Extending a lower bound as orbitals are added: two C–H σ bonds and one unpaired electron of H₂B···CH₃···H with C 2.80 Å from B and 1.17 Å from H8

The reacting complex H₂B···CH₃···H, with C 2.80 Å from B and 1.17 Å from H8, in a straight line. Bond lengths in Å: C–H4 1.08. We keep 5 electrons in 5 delocalized ROHF/def2-SVP orbitals of the doublet, named by their main parts, and freeze the other 12. Filled in the mean field: 1 = σ(C–H4) + σ(C–H8), 2 = σ(C–H4) − σ(C–H8). Half filled: 3 = sp(B). Empty: 4 = σ*(C–H8), 5 = σ*(C–H4).

Let a_p and b_p remove an up and a down electron from orbital p, and E_pq = a_p†a_q + b_p†b_q. Then H = Σ h_pq E_pq + ½ Σ (pq|rs) (E_pq E_rs − δ_qr E_ps) is defined by these rounded integrals, with h_pq = h_qp and (pq|rs) = (qp|rs) = (rs|pq). Any others are set to zero. That can drop small repulsion integrals, apart from their mean field, which we add to h. With that and the rounding, this H is only a model of the active space. Energies are in millihartree.
h11 = −2434, h22 = −2136, h33 = −1174, h44 = −1485, h55 = −1489, h12 = −37, h13 = 24, h14 = −132, h15 = −174, h23 = 48, h24 = 147, h25 = −23, h34 = 59, h35 = 21, h45 = −14
(11|11) = 607, (11|22) = 509, (11|33) = 208, (11|44) = 492, (11|55) = 568, (22|22) = 515, (22|33) = 211, (22|44) = 523, (22|55) = 472, (33|33) = 512, (33|44) = 199, (33|55) = 225, (44|44) = 604, (44|55) = 431, (55|55) = 625
(12|12) = 128, (13|13) = 3, (14|14) = 56, (15|15) = 108, (23|23) = 8, (24|24) = 114, (25|25) = 61, (34|34) = 8, (35|35) = 2, (45|45) = 27
(11|12) = 36, (11|13) = −11, (11|14) = 57, (11|15) = 53, (11|23) = −32, (11|24) = −35, (11|25) = −15, (11|34) = −16, (11|35) = −5, (11|45) = 13, (22|12) = −28, (22|14) = 13, (22|15) = 43, (22|23) = −31, (22|24) = −22, (22|25) = 21, (22|34) = −20, (22|35) = −6, (22|45) = 3, (33|12) = 28, (33|13) = −3, (33|14) = 7, (33|15) = 4, (33|23) = 31, (33|24) = −30, (33|34) = 34, (33|35) = 9, (33|45) = −11, (44|12) = −89, (44|13) = 8, (44|14) = 3, (44|15) = 82, (44|23) = −36, (44|24) = −5, (44|25) = 52, (44|34) = −27, (44|35) = −9, (44|45) = 22, (55|12) = 100, (55|13) = −18, (55|14) = 65, (55|15) = 15, (55|23) = −23, (55|24) = −72, (55|25) = −34, (55|34) = −7, (55|35) = −3, (55|45) = −18
(12|13) = −17, (12|14) = 21, (12|15) = −33, (12|23) = 9, (12|24) = −42, (12|25) = −32, (12|34) = 12, (12|35) = 2, (12|45) = −32, (13|14) = −7, (13|24) = 9, (13|25) = 3, (13|34) = −2, (13|45) = 4, (14|15) = 23, (14|23) = 2, (14|24) = −57, (14|25) = −12, (14|34) = 7, (14|45) = 4, (15|23) = −5, (15|24) = −39, (15|25) = 60, (15|35) = −9, (15|45) = 18, (23|24) = −8, (23|25) = −2, (23|34) = 5, (23|35) = 2, (23|45) = −4, (24|25) = −17, (24|34) = −15, (24|45) = 25, (25|35) = −6, (25|45) = −3, (34|45) = −5

We have numbered the empty orbitals roughly in order of falling occupation, from a preliminary diagonalization of the whole active space. We begin with orbitals 1 to 4, dropping every term of H that has another, and then bring back orbital 5. H, E₀, the operators and the sums over orbitals always refer to the orbitals kept so far.

E₀ is the lowest energy of this finite-basis H for 5 electrons with total spin 1/2. ⟨H⟩ is linear in the moments γ_pq = ⟨E_pq⟩ and Γ(pq|rs) = ⟨E_pq E_rs⟩ − δ_qr γ_ps, the spin-free one- and two-electron reduced density matrices (RDMs). As H is real, we can take the state to be real, with γ_pq = γ_qp and Γ(pq|rs) = Γ(rs|pq) = Γ(qp|sr). Minimizing ⟨H⟩ over all values of the moments that meet a chosen set of necessary conditions is a semidefinite program, and gives a lower bound (the variational 2-RDM method, or bootstrap).

Our operators are the excitations E_pq, the triplet excitations M_pq = √6 b_p†a_q, the singlet pairs S_pq = b_q a_p + b_p a_q, the triplet pairs T_pq = √6 a_q a_p, the hole pairs S† and T†, and c_p = √2 a_p and c†. The square roots only clear fractions. Averaging a state over all directions of its spin leaves γ and Γ unchanged, so we always do so, for trial states too. Then γ and Γ determine the averages of our operators' products. Normal ordering gives
⟨E_pq†E_rs⟩ = δ_pr γ_qs + Γ(qp|rs)
⟨M_pq†M_rs⟩ = 3δ_pr γ_qs − Γ(qp|rs) − 2Γ(qs|rp)
⟨S_pq†S_rs⟩ = Γ(pr|qs) + Γ(ps|qr)
For holes, add 2δ_pq w_rs + 2δ_rs w_pq − δ_ps w_rq − δ_rq w_ps to each Γ(pq|rs), where w = δ − γ.

The N-representability conditions that we impose are:
- Sum rules, two for the number of electrons and one for the total spin: Σ γ_pp = 5, Σ_r Γ(pq|rr) = 4γ_pq and Σ Γ(pq|qp) = −4.
- Box bounds: 0 ≤ γ_pp ≤ 2, 0 ≤ Γ(pp|qq) ≤ 4, and any other γ is within ±1 and Γ within ±2.
- ⟨A†A⟩ ≥ 0 for each single operator A above.
- The square O†O has ⟨O†O⟩ ≥ 0 for every real combination O of the operators in a chosen basis, so that their moment matrix ⟨A†B⟩ is positive semidefinite. It has a block for each type of operator, and the constant 1 counts as type E. Complete blocks give the P (S, T), Q (S†, T†) and G (E, M) conditions.

This H is small enough to diagonalize, so we do that first. To make a trial state, we take the main kets of the exact lowest state, and optimize and round their amplitudes. This trial state, which we don't normalize, gives an upper bound. In its kets, pq creates the singlet pair a_p†b_q† + a_q†b_p†, pp creates a_p†b_p†, and a lone p creates a_p†.
ψ = 100|11 22 3⟩ − 8|11 44 3⟩ − 4|12 44 3⟩ − 3|22 44 3⟩ − |11 33 4⟩ − |11 44 2⟩ + |24 33 1⟩
Its energy is U ≈ −6600.658, and its correlation energy, counted from its first ket, is 15.7. The orbitals hold 1.99, 1.98, 1.00 and 0.02 electrons, each rounded separately. By the gap we mean U minus the lower bound, and by a gain or loss a rise or fall of the lower bound. We also solve with complete blocks beforehand, and use that bound and E₀ to judge our progress and decide when to stop.

We start with the operators that come nearest to annihilating ψ, those whose ⟨A†A⟩ in ψ is under 0.7 times its average over all states with this number and spin:
Block E: E12, E13, E14, E21, E23, E24, E33, E34, E44
Block M: all but M31, M32, M33, M41, M42 and M43
Block S: S14, S24, S33, S34, S44
Block S†: all but S34† and S44†
Block T: T14, T24, T34
Block T†: all but T34†
Block c: c4
Block c†: c1†, c2†
The bound is then −7373.

At each step we look for single operators or small groups that would rule out the current minimizer, and shortlist them, mainly by cheap estimates that use ψ. We try each candidate by solving again, and keep the one that raises the bound most per operator. Those that we show or work through are picked afterwards: the winner, and a sample that favours large gains and violations. Choices are made before rounding, and ties or very near ties are broken arbitrarily. Gains, losses and computed bounds follow from the rounded gaps, so a very small gain or loss shows as zero. Moments, matrix entries, weights and other diagnostics are each rounded from unrounded values, so they can disagree in the last digits, or show as zero when small. Numbers are computed in floating point unless they are called proved. Proved bounds are rounded outwards, and the windows between them come from the printed numbers, as do percentages. By the minimizer we mean the optimal moments, taken near their analytic centre if they aren't unique.

The dual solution is a certificate: it writes ⟨H⟩ as the bound plus nonnegative terms, such as weighted squares. A term's slack is its value in ψ, so the slacks add up to the gap and show where the bound, or ψ, falls short. In a tight certificate, an operator's square can therefore have a large weight only if the operator nearly annihilates ψ. A certificate's split into squares isn't unique, so squares that we quote in different places can come from different splits.

Step 1. The gap is 772. We try 29 candidates, and show 12.
Slack in each block or other part of the certificate, leaving out any that rounds to zero: box bounds 757, E 6, M 5, S 1, S† 2, T 1.
Terms with most slack, taking at most one from each block: 114(2 − Γ(14|24)) has 219; 114(2 + Γ(24|24)) has 210.
(a) The minimizer has Γ(13|24) = −2 (−0.02 in ψ; coefficient 18 in ⟨H⟩, counting every term with this moment) and Γ(14|24) = 2 (0.08 in ψ; coefficient −114 in ⟨H⟩). For A = E13, B = E14 and C = E42,
⟨A†A⟩ = γ33 + Γ(13|31) = 0
⟨A†B⟩ = γ34 + Γ(13|41) = 0, ⟨B†B⟩ = γ44 + Γ(14|41) = 0
⟨A†C⟩ = Γ(13|24) = −2, ⟨B†C⟩ = Γ(14|24) = 2, ⟨C†C⟩ = γ22 + Γ(24|42) = 2.00
So O = A − B + C has ⟨O†O⟩ = −6.0, against 1.8 in ψ.
Adding E42 would constrain Γ(14|24), Γ(24|24), Γ(24|34), Γ(13|24) and Γ(23|24), whose box-bound terms have slack 219 + 210 + 60 + 36 + 32 = 557. It gains 551.
(b) The minimizer has Γ(14|34) = −2 (0.00 in ψ; coefficient 14 in ⟨H⟩) and Γ(14|24) = 2 (0.08 in ψ; coefficient −114 in ⟨H⟩). For A = S12†, B = S13† and C = S44†,
⟨A†A⟩ = 2 − γ11 − γ22 + Γ(11|22) + Γ(12|21) = 0
⟨A†B⟩ = −γ23 + Γ(11|23) + Γ(12|31) = 0, ⟨B†B⟩ = 2 − γ11 − γ33 + Γ(11|33) + Γ(13|31) = 0
⟨A†C⟩ = 2Γ(14|24) = 4, ⟨B†C⟩ = 2Γ(14|34) = −4, ⟨C†C⟩ = 4 − 4γ44 + 2Γ(44|44) = 4.00
So O = A − B − C has ⟨O†O⟩ = −12, against 3.6 in ψ.
Adding S44† would constrain Γ(14|24), Γ(24|24), Γ(14|14), Γ(24|34) and Γ(14|34), whose box-bound terms have slack 219 + 210 + 109 + 60 + 28 = 626. It gains 637.
(c) The minimizer has Γ(13|14) = 2 (0.00 in ψ; coefficient −14 in ⟨H⟩), γ11 = 2, γ33 = 1, Γ(11|33) = 2, Γ(11|44) = 0.00, Γ(13|31) = −1 and Γ(14|41) = 0.00. For O = M13 + 0.6 M41,
⟨O†O⟩ = [3γ33 − 2Γ(11|33) − Γ(13|31)] + 0.36[3γ11 − 2Γ(11|44) − Γ(14|41)] − 3.6Γ(13|14) = 0.00 + 2.16 − 7.20 = −5.04, against 2.1 in ψ.
Adding M41 would constrain Γ(14|24), Γ(14|14), Γ(13|24), Γ(13|14) and 2 more, whose box-bound terms have slack 219 + 109 + 36 + 28 + 36 = 428. It gains 416.
Gains from other candidates: E31 → 71; E32 → 59; E43 → 115; M32 → 84; M33 → 28; M42 → 540; M43 → 114; S11, S12 and S22 → 624; S22 → 248.
We keep S44†, which puts a singlet pair into σ*(C–H8). To see why S22† and S44† go together, note that S22†|11 44 3⟩ = S44†|11 22 3⟩. These kets have amplitudes −8 and 100 in ψ, so they cancel in S22† + 0.08 S44†. Its square averages to 0.00040 in ψ, against 0.026 for S22† alone. The new certificate has S44† in the square of S12† − S22† − 0.49 S11† − 0.16 S44† + …, with weight 174, and its cross terms with S44† supply all of the coefficient −114 of Γ(14|24) in ⟨H⟩.

In tables, O combines the new operators, and perhaps some already in the basis, so that its square has a negative average at the minimizer.

Steps 2 to 5, showing only what we keep:
step | gap | add | O | ⟨O†O⟩ | in ψ | gain
2 | 135.1 | S34† | S34† − 0.8 S11† + 0.8 S12† | −12 | 1.0 | 103.3
3 | 31.8 | E42 | E13 + 0.6 E42 | −1.7 | 0.69 | 28.8
4 | 3.01 | E41 | E24 − 0.9 E14 − 0.1 E41 + 0.1 E42 | −0.0091 | 0.0032 | 1.09
5 | 1.918 | M33, M41, M42, M43 | M24 − 0.1 M33 − 0.1 M42 + 0.04 M41 + 0.03 M43 | −0.020 | 0.034 | 1.187

With 8 operators added, the gap is 0.731. We stop here, and accept this gap against the 0.375 that complete blocks would leave. We try removing each operator in turn, and drop 11 that add little. We keep these, with a gap of 0.742:
Complete blocks: S†
Block E: E12, E13, E14, E23, E24, E41, E42, E44
Block M: all but M31 and M32
Block S: S14, S24, S33, S34, S44
Block T†: T13†, T14†, T23†

The sum-of-squares certificate for the conditions that we chose, rounded to rational numbers and verified in exact arithmetic, proves E₀ ≥ −6601.400.

With the trial state, we have proved −6601.400 ≤ E₀ ≤ −6600.657, a window of 0.743, or 4.7% of ψ's correlation energy. Our earlier diagonalization gave E₀ ≈ −6600.928, so the lower bound is off by 0.472 and the upper by 0.271.

Now bring back orbital 5, σ*(C–H4). That can lower E₀, so the last lower bound need not hold.

As before, we first diagonalize H, solve with complete blocks, and make a trial state:
ψ = 200|11 22 3⟩ − 16|11 44 3⟩ − 11|22 55 3⟩ − 8|11 55 3⟩ − 8|12 44 3⟩ + 7|12 55 3⟩ − 6|22 44 3⟩ − 3|22 45 3⟩ − 2|11 33 4⟩ + 2|11 34 2⟩ − 2|11 44 2⟩ + 2|11 45 3⟩ − 2|12 45 3⟩ + 2|15 24 3⟩ + 2|44 55 3⟩ + |24 33 1⟩
Its energy is U ≈ −6616.802, and its correlation energy, counted from its first ket, is 32. The orbitals hold 1.98, 1.98, 1.00, 0.02 and 0.02 electrons.

With the basis that we have, the bound is −11131.

No operator in the basis acts on the new orbital yet. So for as long as box bounds account for over 30% of the gap, we try whole classes of operators that do, and keep the class that gains most per operator if it closes at least a fifth of the gap. The gap is 4514.
Slack by part: box bounds 4407, single operators 5, E 5, M 81, S† 14, T† 2.
The off-diagonal moments that lower the minimizer's energy most, relative to ψ, are Γ(15|44) = −2 (0.00 in ψ; coefficient 164 in ⟨H⟩), Γ(15|52) = −2 (0.01 in ψ; coefficient 120 in ⟨H⟩) and Γ(15|25) = −2 (−0.07 in ψ; coefficient 120 in ⟨H⟩).
add | gain
E15, E25, E35, E45 | 2166
E15, E25, E35, E45, E51, E52, E53, E54, E55 | 3920
E51, E52, E53, E54 | 1805
M15, M25, M35, M45 | 2891
M15, M25, M35, M45, M51, M52, M53, M54, M55 | 4421
M51, M52, M53, M54 | 2516
S15, S25, S35, S45, S55 | 1903
S15†, S25†, S35†, S45†, S55† | 3343
T15, T25, T35, T45 | 219
T15†, T25†, T35†, T45† | 127
We keep M15, M25, M35 and M45.

The gap is 1623.
Terms with most slack: 129(2 + Γ(15|44)) has 257; 120(2 + Γ(15|25)) has 232.
Off the diagonal, the energy is lowered most by Γ(15|44) = −2 (0.00 in ψ; coefficient 164 in ⟨H⟩), Γ(15|25) = −2 (−0.07 in ψ; coefficient 120 in ⟨H⟩) and Γ(25|44) = −2 (0.00 in ψ; coefficient 104 in ⟨H⟩).
add | gain
E15, E25, E35, E45 | 599
E15, E25, E35, E45, E51, E52, E53, E54, E55 | 1583
E51, E52, E53, E54 | 651
M51, M52, M53, M54 | 1364
M51, M52, M53, M54, M55 | 1530
S15, S25, S35, S45, S55 | 768
S15†, S25†, S35†, S45†, S55† | 1276
T15, T25, T35, T45 | 38
T15†, T25†, T35†, T45† | 145
We keep M51, M52, M53 and M54.

If a square averages to −v at the minimizer, forcing it up to zero should raise the bound by about kv²/2, where k is its stiffness. A new operator often gains more than that, since it allows other squares too. One extra solve gives the stiffness of every square: 1/k = gᵀ(∇²Φ)⁻¹g, where g is the gradient of that average with respect to the independent moments, and Φ = −μ Σ log det is the interior-point solver's barrier, summed over the blocks and scalar inequalities, at the central path's point with μ = gap/200. These estimates can be a poor guide, so we leave them out at steps where box bounds account for much of the gap.

Step 1. The gap is 259.4. We try 48 candidates, and show 9.
Terms with most slack: the square of M25 − 0.54 M23 − 0.47 M21 + 0.45 M15 + … with weight 35 has 55; the square of E24 − 0.98 E12 + 0.57 E42 − 0.41 E14 + … with weight 49 has 29.
(a) The minimizer has Γ(11|11) = 1.39 (1.98 in ψ) and Γ(15|15) = −0.61 (−0.11 in ψ; coefficient 108 in ⟨H⟩). For A = S11†, B = S12† and C = S55†,
⟨A†A⟩ = 4 − 4γ11 + 2Γ(11|11) = 0.43
⟨A†B⟩ = −2γ12 + 2Γ(11|12) = −0.24, ⟨B†B⟩ = 2 − γ11 − γ22 + Γ(11|22) + Γ(12|21) = 0.36
⟨A†C⟩ = 2Γ(15|15) = −1.22, ⟨B†C⟩ = 2Γ(15|25) = −0.80, ⟨C†C⟩ = 4 − 4γ55 + 2Γ(55|55) = 3.13
So O = A + 0.8B + 0.5C has ⟨O†O⟩ = −0.80, against 0.69 in ψ.
Adding S55† would give the enlarged matrix the lowest eigenvalue −0.78, whose eigenvector's square has stiffness 140, which suggests a gain of 43. It gains 39.3.
(b) The minimizer has Γ(25|55) = 1.87 (0.00 in ψ; coefficient −68 in ⟨H⟩), γ55 = 0.43, Γ(22|55) = 0.43, Γ(25|52) = −0.43 and Γ(55|55) = 0.43. For O = M55 + 0.9 M25,
⟨O†O⟩ = [3γ55 − 3Γ(55|55)] + 0.81[3γ55 − 2Γ(22|55) − Γ(25|52)] − 5.4Γ(25|55) = 0.00 + 0.70 − 10.10 = −9.40, against 0.02 in ψ.
Adding M55 would give eigenvalue −11 and stiffness 3.6, so we expect 218. It gains 166.7.
(c) For O = S25 − 0.9 S55,
⟨O†O⟩ = [Γ(22|55) + Γ(25|52)] + 1.62Γ(55|55) − 3.6Γ(25|55) = 0.00 + 0.70 − 6.73 = −6.03, against 0.03 in ψ.
Adding S25 and S55 would give eigenvalue −3.3 and stiffness 54, so we expect 294, except that a gain can't exceed the gap. They gain 97.3, and separately they gain 28.2 and 5.0.
Gains from other candidates: E25 → 55.0; E25 and E45 → 100.8; E45 → 43.7; S25 → 28.2; S35† → 8.2; T35† → 20.6.
We keep M55, which flips the spin in σ*(C–H4).

Step 2. The gap is 92.7. We try 48 candidates, and show 9.
(a) The minimizer has Γ(14|55) = −0.22 (0.00 in ψ; coefficient 130 in ⟨H⟩), γ11 = 1.81, γ44 = 0.19, γ55 = 0.19, Γ(14|14) = −0.21, Γ(14|41) = −0.10 and Γ(55|55) = 0. For O = E14 + 0.8 E55 + 0.2 E41,
⟨O†O⟩ = [γ44 + Γ(14|41)] + 0.64[γ55 + Γ(55|55)] + 0.04[γ11 + Γ(14|41)] + 1.92Γ(14|55) + 0.4Γ(14|14) = 0.09 + 0.12 + 0.07 − 0.42 − 0.08 = −0.22, against 0.080 in ψ.
Adding E55 would give eigenvalue −0.24 and stiffness 320, so we expect 9.2. It gains 20.2.
(b) The minimizer has Γ(45|54) = −0.19 (0.00 in ψ; coefficient 27 in ⟨H⟩), Γ(12|54) = 0.14 (0.00 in ψ; coefficient −64 in ⟨H⟩), γ22 = 1.81 (1.98 in ψ) and Γ(12|21) = −1.69. For O = E45 − 0.7 E12,
⟨O†O⟩ = [γ55 + Γ(45|54)] + 0.49[γ22 + Γ(12|21)] − 1.4Γ(12|54) = 0.000 + 0.059 − 0.196 = −0.137, against 0.027 in ψ.
Adding E45 would give eigenvalue −0.14 and stiffness 570, so we expect 5.6. It gains 10.3.
Gains from other candidates: E21 → 14.3; E25 → 15.3; E51 → 11.2; M31 → 6.7; S55 → 8.1; S45† → 1.3; S55† → 16.4.
We keep E55, which counts the electrons in σ*(C–H4).

Step 3. The gap is 72.5. We try 48 candidates, and show 14.
Slack by part: single operators 3, E 9, M 52, S† 8, T† 1.
(a) The minimizer has Γ(15|23) = 0.79 (0.00 in ψ; coefficient −10 in ⟨H⟩), γ22 = 1.86, γ55 = 0.13, Γ(15|51) = −0.12 and Γ(23|32) = −0.79. For O = E15 − 0.5 E32,
⟨O†O⟩ = [γ55 + Γ(15|51)] + 0.25[γ22 + Γ(23|32)] − Γ(15|23) = 0.01 + 0.27 − 0.79 = −0.51, against 0.26 in ψ.
Adding E15 and E32 would give eigenvalue −0.57 and stiffness 76, so we expect 12. They gain 23.7, and separately they gain 15.6 and 0.5.
(b) The minimizer has Γ(15|24) = 0.53 (0.06 in ψ; coefficient −78 in ⟨H⟩) and Γ(24|42) = −0.05. For O = E15 − 0.3 E42,
⟨O†O⟩ = [γ55 + Γ(15|51)] + 0.09[γ22 + Γ(24|42)] − 0.6Γ(15|24) = 0.010 + 0.163 − 0.318 = −0.145, against 0.15 in ψ.
Adding E15 would give eigenvalue −0.25 and stiffness 200, so we expect 6.3. It gains 15.6.
Gains from other candidates: E15 and E25 → 27.4; E15, E25 and E51 → 41.2; E25 → 12.2; E31 → 1.7; E51 → 13.2; E52 → 4.4; M31 → 4.9; S11, S22 and S55 → 14.1; S25† → 2.3; S55† → 11.8; T34† → 0.7; T35† → 0.7.
We keep E15, which moves an electron from σ*(C–H4) to σ(C–H4) + σ(C–H8). Since E15 puts an electron into the nearly full σ(C–H4) + σ(C–H8), it nearly annihilates ψ, and its square averages to only 0.011 there. The new certificate has E15 in the square of E15 + 0.66 E44 − 0.6 E12 − 0.49 E55 + …, with weight 92, and its cross terms with E15 supply 120 of the coefficient 164 of Γ(15|44) in ⟨H⟩.

Step 4. The gap is 56.9. We try 45 candidates, and show 8.
Off the diagonal, the energy is lowered most by Γ(15|15) = −0.33 (−0.11 in ψ; coefficient 108 in ⟨H⟩), Γ(15|24) = 0.29 (0.06 in ψ; coefficient −78 in ⟨H⟩) and Γ(15|22) = −0.14 (0.00 in ψ; coefficient 86 in ⟨H⟩).
add | lowest eigenvector of the enlarged matrix | eigenvalue −v | eigenvector's square in ψ | k | kv²/2 | gain
E25 | 0.7 E25 − 0.4 E24 + 0.4 E15 + 0.3 E44 + … | −0.15 | 0.027 | 620 | 7.0 | 11.8
E32 | 0.9 E15 − 0.5 E32 + 0.1 E44 − 0.1 E42 + … | −0.38 | 0.24 | 66 | 4.8 | 8.1
E51 | 0.7 E23 − 0.4 E15 + 0.4 E24 − 0.4 E51 + … | −0.28 | 0.23 | 130 | 5.1 | 14.4
M31 | 0.8 M25 + 0.3 M31 + 0.2 M15 + 0.2 M35 + … | −0.23 | 0.27 | 100 | 2.6 | 5.0
S11, S22, S55 | 0.8 S55 + 0.5 S44 + 0.2 S11 + 0.2 S22 + … | −0.28 | 0.070 | 180 | 7.1 | 8.8
S45† | 0.8 S12† + 0.3 S23† − 0.3 S24† − 0.2 S45† + … | −0.045 | 0.078 | 1100 | 1.1 | 1.9
S55† | 0.7 S22† + 0.6 S11† + 0.3 S12† + 0.2 S55† + … | −0.15 | 0.084 | 590 | 6.6 | 8.5
T24† | 0.7 T23† − 0.6 T24† + 0.4 T14† − 0.3 T13† | −0.053 | 0.018 | 180 | 0.3 | 0.5
We keep E51, which moves an electron from σ(C–H4) + σ(C–H8) to σ*(C–H4). The new certificate has E51 in the square of E15 − 0.64 E24 + 0.39 E44 + 0.25 E51 + …, with weight 76, and its cross terms with E51 supply 38 of the coefficient 108 of Γ(15|15) in ⟨H⟩.

Step 5. The gap is 42.5. We try 45 candidates, and show 8.
Terms with most slack: the square of M25 + 0.75 M15 − 0.37 M11 + 0.35 M12 + … with weight 66 has 8; the square of E15 − 0.87 E24 + 0.51 E14 − 0.32 E23 + … with weight 58 has 7.
Off the diagonal, the energy is lowered most by Γ(15|22) = −0.20 (0.00 in ψ; coefficient 86 in ⟨H⟩), Γ(15|15) = −0.25 (−0.11 in ψ; coefficient 108 in ⟨H⟩), Γ(12|25) = 0.16 (0.00 in ψ; coefficient −64 in ⟨H⟩) and Γ(24|24) = −0.24 (−0.16 in ψ; coefficient 114 in ⟨H⟩).
add | eigenvector | −v | in ψ | k | kv²/2 | gain
E22, E33 | 0.6 E33 − 0.5 E15 − 0.5 E14 − 0.3 E22 + … | −0.22 | 0.041 | 170 | 4.1 | 8.9
E25 | 0.7 E25 + 0.4 E15 − 0.4 E24 + 0.3 E44 + … | −0.15 | 0.023 | 670 | 7.5 | 11.2
E25, E32 | 0.6 E25 + 0.6 E15 − 0.3 E32 + 0.2 E44 + … | −0.23 | 0.087 | 260 | 6.9 | 14.0
M32 | 0.7 M25 − 0.5 M14 − 0.2 M22 + 0.2 M32 + … | −0.13 | 0.20 | 140 | 1.2 | 3.2
S15 | 0.8 S15 − 0.4 S24 + 0.4 S14 − 0.3 S33 + … | −0.029 | 0.0041 | 1400 | 0.6 | 1.0
S35 | 0.7 S35 + 0.6 S33 + 0.4 S34 − 0.05 S24 + … | −0.21 | 0.004 | 86 | 1.9 | 2.7
S45† | 0.8 S12† − 0.3 S24† + 0.2 S23† − 0.1 S45† + … | −0.033 | 0.056 | 2000 | 1.1 | 1.4
S55† | 0.7 S22† + 0.6 S11† + 0.4 S12† + 0.2 S55† + … | −0.11 | 0.045 | 930 | 5.6 | 5.8
We keep E25, which moves an electron from σ*(C–H4) to σ(C–H4) − σ(C–H8). Since E25 takes an electron from the nearly empty σ*(C–H4), it nearly annihilates ψ, and its square averages to only 0.0059 there. The new certificate has E25 in the square of E25 + 0.62 E15 − 0.59 E24 + 0.4 E14 + …, with weight 84, and its cross terms with E25 supply 104 of the coefficient 120 of Γ(15|52) in ⟨H⟩.

Step 6. The gap is 31.3. We try 44 candidates, and show 8.
Terms with most slack: the square of M15 + 0.74 M22 + 0.48 M14 − 0.47 M24 + … with weight 39 has 6; the square of E15 − 0.97 E24 + 0.91 E25 + 0.61 E14 + … with weight 48 has 5; the square of S22† − 0.86 S12† + 0.86 S11† + 0.54 S14† + … with weight 34 has 2.0.
(a) The minimizer has Γ(22|22) = 1.91 (1.97 in ψ) and Γ(25|25) = −0.21 (−0.08 in ψ; coefficient 61 in ⟨H⟩). For A = S22†, B = S11†, C = S44† and D = S55†,
⟨A†A⟩ = 4 − 4γ22 + 2Γ(22|22) = 0.09
⟨A†B⟩ = 2Γ(12|12) = −0.013, ⟨B†B⟩ = 4 − 4γ11 + 2Γ(11|11) = 0.07
⟨A†C⟩ = 2Γ(24|24) = −0.46, ⟨B†C⟩ = 2Γ(14|14) = −0.20, ⟨C†C⟩ = 4 − 4γ44 + 2Γ(44|44) = 3.82
⟨A†D⟩ = 2Γ(25|25) = −0.41, ⟨B†D⟩ = 2Γ(15|15) = −0.49, ⟨C†D⟩ = 2Γ(45|45) = −0.06, ⟨D†D⟩ = 4 − 4γ55 + 2Γ(55|55) = 3.86
So O = A + 0.9B + 0.2C + 0.2D has ⟨O†O⟩ = −0.17, against 0.083 in ψ.
Adding S55† would give eigenvalue −0.10 and stiffness 730, so we expect 3.7. It gains 4.8.
(b) The minimizer has Γ(12|25) = 0.08 (0.00 in ψ; coefficient −64 in ⟨H⟩). For A = E25, B = E21 and C = E44,
⟨A†A⟩ = γ55 + Γ(25|52) = 0.021
⟨A†B⟩ = γ15 + Γ(12|25) = 0.050, ⟨B†B⟩ = γ11 + Γ(12|21) = 0.052
⟨A†C⟩ = Γ(25|44) = −0.012, ⟨B†C⟩ = Γ(12|44) = 0.043, ⟨C†C⟩ = γ44 + Γ(44|44) = 0.11
So O = A − 0.8B + 0.4C has ⟨O†O⟩ = −0.045, against 0.020 in ψ.
Adding E21 would give eigenvalue −0.047 and stiffness 1400, so we expect 1.5. It gains 6.6.
Gains from other candidates: E22 → 0.2; E45 → 1.8; E54 → 5.4; M32 → 2.7; S22 → 0.1; S35 → 4.1.
We keep E21, which moves an electron from σ(C–H4) + σ(C–H8) to σ(C–H4) − σ(C–H8).

Step 7. The gap is 24.69. We try 42 candidates.
Off the diagonal, the energy is lowered most by Γ(15|15) = −0.23 (−0.11 in ψ; coefficient 108 in ⟨H⟩), Γ(24|24) = −0.25 (−0.16 in ψ; coefficient 114 in ⟨H⟩) and Γ(25|25) = −0.20 (−0.08 in ψ; coefficient 61 in ⟨H⟩).
As a check, we then solve for each operator not yet in block E, with these gains: the constant → 0.06; E11 → 0.09; E22 → 0.11; E31 → 1.90; E32 → 2.33; E33 → 0.22; E34 → 2.02; E35 → 1.16; E43 → 0.75; E45 → 4.26; E52 → 2.53; E53 → 0.64; E54 → 4.19.
And for each not yet in block M: M31 → 0.65; M32 → 1.84.
And for each not yet in block S: S11 → 0.01; S12 → 0.08; S13 → 0.00; S15 → 1.42; S22 → 0.15; S23 → 0.06; S25 → 0.18; S35 → 2.94; S45 → 0.54; S55 → 0.05.
And for each not yet in block S†: S15† → 2.25; S25† → 0.40; S35† → 1.01; S45† → 0.93; S55† → 2.96.
And for each not yet in block T†: T12† → 0.01; T15† → 1.21; T24† → 0.29; T25† → 1.28; T34† → 0.02; T35† → 0.01; T45† → 0.00.
The best of these is also the best of our candidates. We keep E45, which moves an electron from σ*(C–H4) to σ*(C–H8). The new certificate has E45 in the square of E12 − 0.83 E24 + 0.8 E21 − 0.6 E45 − 0.27 E15 + …, with weight 87, and its cross terms with E45 supply 28 of the coefficient 36 of Γ(15|54) in ⟨H⟩.

Steps 8 to 14, showing only what we keep:
step | gap | add | O | ⟨O†O⟩ | in ψ | gain
8 | 20.43 | E52 | E13 + 0.8 E25 + 0.2 E52 | −0.065 | 0.065 | 3.22
9 | 17.21 | E32 | E15 + 0.8 E25 − 0.3 E32 + 0.1 E51 | −0.080 | 0.10 | 2.06
10 | 15.15 | T15† | T15† + 0.7 T23† + 0.6 T14† | −0.074 | 0.031 | 2.46
11 | 12.69 | S55† | S11† + 0.1 S55† | −0.027 | 0.013 | 1.58
12 | 11.11 | E54 | E54 − 0.9 E12 + 0.9 E45 | −0.019 | 0.041 | 1.47
13 | 9.64 | E35 | E35 − 0.5 E44 | −0.033 | 0.019 | 1.71
14 | 7.93 | E31 | E24 + 0.5 E25 + 0.1 E31 + 0.1 E42 | −0.010 | 0.013 | 0.82

With 22 operators added, the gap is 7.11. We stop here to keep the program small. We try removing each operator in turn, and drop S44, T13† and T23†, which add little. The gap is then 7.25.

The sum-of-squares certificate for the conditions that we chose, rounded to rational numbers and verified in exact arithmetic, proves E₀ ≥ −6624.05. These are some of its main squares:
weight | operator | slack
251 | E15 + 0.57 E25 − 0.32 E24 + 0.22 E44 + … | 0.9
161 | E12 + 0.6 E55 − 0.56 E44 + 0.37 E21 + … | 0.5
66 | M24 − 0.5 M14 − 0.27 M15 + 0.26 M11 + … | 0.7
60 | M25 + 0.48 M15 − 0.2 M21 − 0.16 M14 + … | 0.3
42 | S11† + 0.94 S22† − 0.31 S23† + 0.15 S44† + … | 0.5
Note that S22†|11 44 3⟩ = S44†|11 22 3⟩. These kets have amplitudes −16 and 200 in ψ, so they cancel in S22† + 0.08 S44†. Its square averages to 0.0077 in ψ, against 0.033 for S22† alone.

With the trial state, we have proved −6624.05 ≤ E₀ ≤ −6616.80, a window of 7.25, or 23% of ψ's correlation energy. Our earlier diagonalization gave E₀ ≈ −6617.26, so the lower bound is off by 6.79 and the upper by 0.46.

Here is a summary, with the gaps that complete blocks would leave, alone and with the T1 and T2 conditions (⟨O†O + OO†⟩ ≥ 0 for every cubic O):
orbitals | operators kept | gap | with P, Q and G | with T1 and T2 too
4 | 40 | 0.742 | 0.375 | 0.270
5 | 59 | 7.25 | 2.130 | 0.509